The band edge of a layered potential

(a) A particle on the line has H = −d²/dx² + V (ħ²/2m = 1). V is periodic, and each period has layers of widths w = (1/4, 1/2, 1/4, 1, 1/2) and heights h = (0, 2, 0, 16, 8). Enclose the bottom E₀ of the spectrum.
(b) As in (a), with h = (0, 2, 8, 16, 8).

Bounds are rounded outwards (lower ones down, upper ones up), the free gap is rounded down, and the rank-one test's sum is rounded up. Percentages come from the rounded numbers as printed.

(a) The bottom belongs to a periodic function, and H ≥ V + W′ − W² for any W. The mean of V is μ = (1 + 16 + 4)/(5/2) = 42/5, an upper bound. With W′ = μ − V, W passes the interfaces at 0, 21/10, 53/10, 37/5, −1/5, 0 plus a constant, so centring it gives E₀ ≥ 42/5 − (19/5)² = −151/25 = −6.04, no better than min V.

On one period −d²/dx² ≥ Δ(1 − |1⟩⟨1|), with Δ ≤ 4π²/(Σw)², the free gap, and |1⟩ the normalized constant. By Cauchy–Schwarz, H ≥ E if E < Δ and Σw/(h + Δ − E) ≤ Σw/Δ. Here 16π²/25 > 25/4 = Δ, and E = 7/2 passes the rank-one test: 1/11 + 2/19 + 1/11 + 4/75 + 2/43 ≤ 0.387 ≤ 2/5. So E₀ ≥ 7/2 = 3.5.

For an upper bound let g be periodic with mean zero and g″ = V − μ, so that ∫Vg = −∫g′². At depth t in each layer, the first-order correction is
  g = 63/80 + 29t/10 − 21t²/5: ∫g′² = 379/400, ∫g² = 110123/384000
  g = 5/4 + 4t/5 − 16t²/5: ∫g′² = 56/75, ∫g² = 8503/12000
  g = 17/20 − 12t/5 − 21t²/5: ∫g′² = 1227/400, ∫g² = 8841/128000
  g = −1/80 − 9t/2 + 19t²/5: ∫g′² = 1591/300, ∫g² = 106823/96000
  g = −57/80 + 31t/10 − t²/5: ∫g′² = 2701/600, ∫g² = 18203/192000
In all ∫g′² = 437/30, ∫g² = 21811/9600 and ∫(V − μ)g² = 5369/6000. So 1 + (2/3)g gives E₀ ≤ 42/5 + (−1748/135 + 5369/13500)/(5/2 + 21811/21600) < 4.83.

So 3.50 ≤ E₀ ≤ 4.83, a gap of 36% of the depth below V's mean (3.72). Numerically (uncertified) E₀ ≈ 4.678. On the same scale the lower bounds −6.04 and 3.50 miss it by 288% and 32%, and the upper bounds 8.40 and 4.83 by 100% and 4.1%.

(b) The mean of V is μ = (1 + 2 + 16 + 4)/(5/2) = 46/5, an upper bound. With W′ = μ − V, W passes the interfaces at 0, 23/10, 59/10, 31/5, −3/5, 0 plus a constant, so centring it gives E₀ ≥ 46/5 − (17/5)² = −59/25 = −2.36, no better than min V.

Here 16π²/25 > 25/4 = Δ, and E = 13/3 passes the rank-one test: 3/23 + 6/47 + 3/119 + 12/215 + 6/119 ≤ 0.39 ≤ 2/5. So E₀ ≥ 13/3 > 4.33.

At depth t in each layer, the first-order correction is
  g = 15/16 + 13t/5 − 23t²/5: ∫g′² = 763/1200, ∫g² = 65881/192000
  g = 13/10 + 3t/10 − 18t²/5: ∫g′² = 333/200, ∫g² = 1207/2000
  g = 11/20 − 33t/10 − 3t²/5: ∫g′² = 1191/400, ∫g² = 621/32000
  g = −5/16 − 18t/5 + 17t²/5: ∫g′² = 292/75, ∫g² = 98527/96000
  g = −41/80 + 16t/5 − 3t²/5: ∫g′² = 211/50, ∫g² = 22247/192000
In all ∫g′² = 1607/120, ∫g² = 20239/9600 and ∫(V − μ)g² = −257/375. So 1 + (2/3)g gives E₀ ≤ 46/5 + (−1607/135 − 1028/3375)/(5/2 + 20239/21600) < 5.65.

So 4.33 ≤ E₀ ≤ 5.65, a gap of 35% of the depth below V's mean (3.72). Numerically (uncertified) E₀ ≈ 5.483. On the same scale the lower bounds −2.36 and 4.33 miss it by 211% and 31%, and the upper bounds 9.20 and 5.65 by 100% and 4.5%.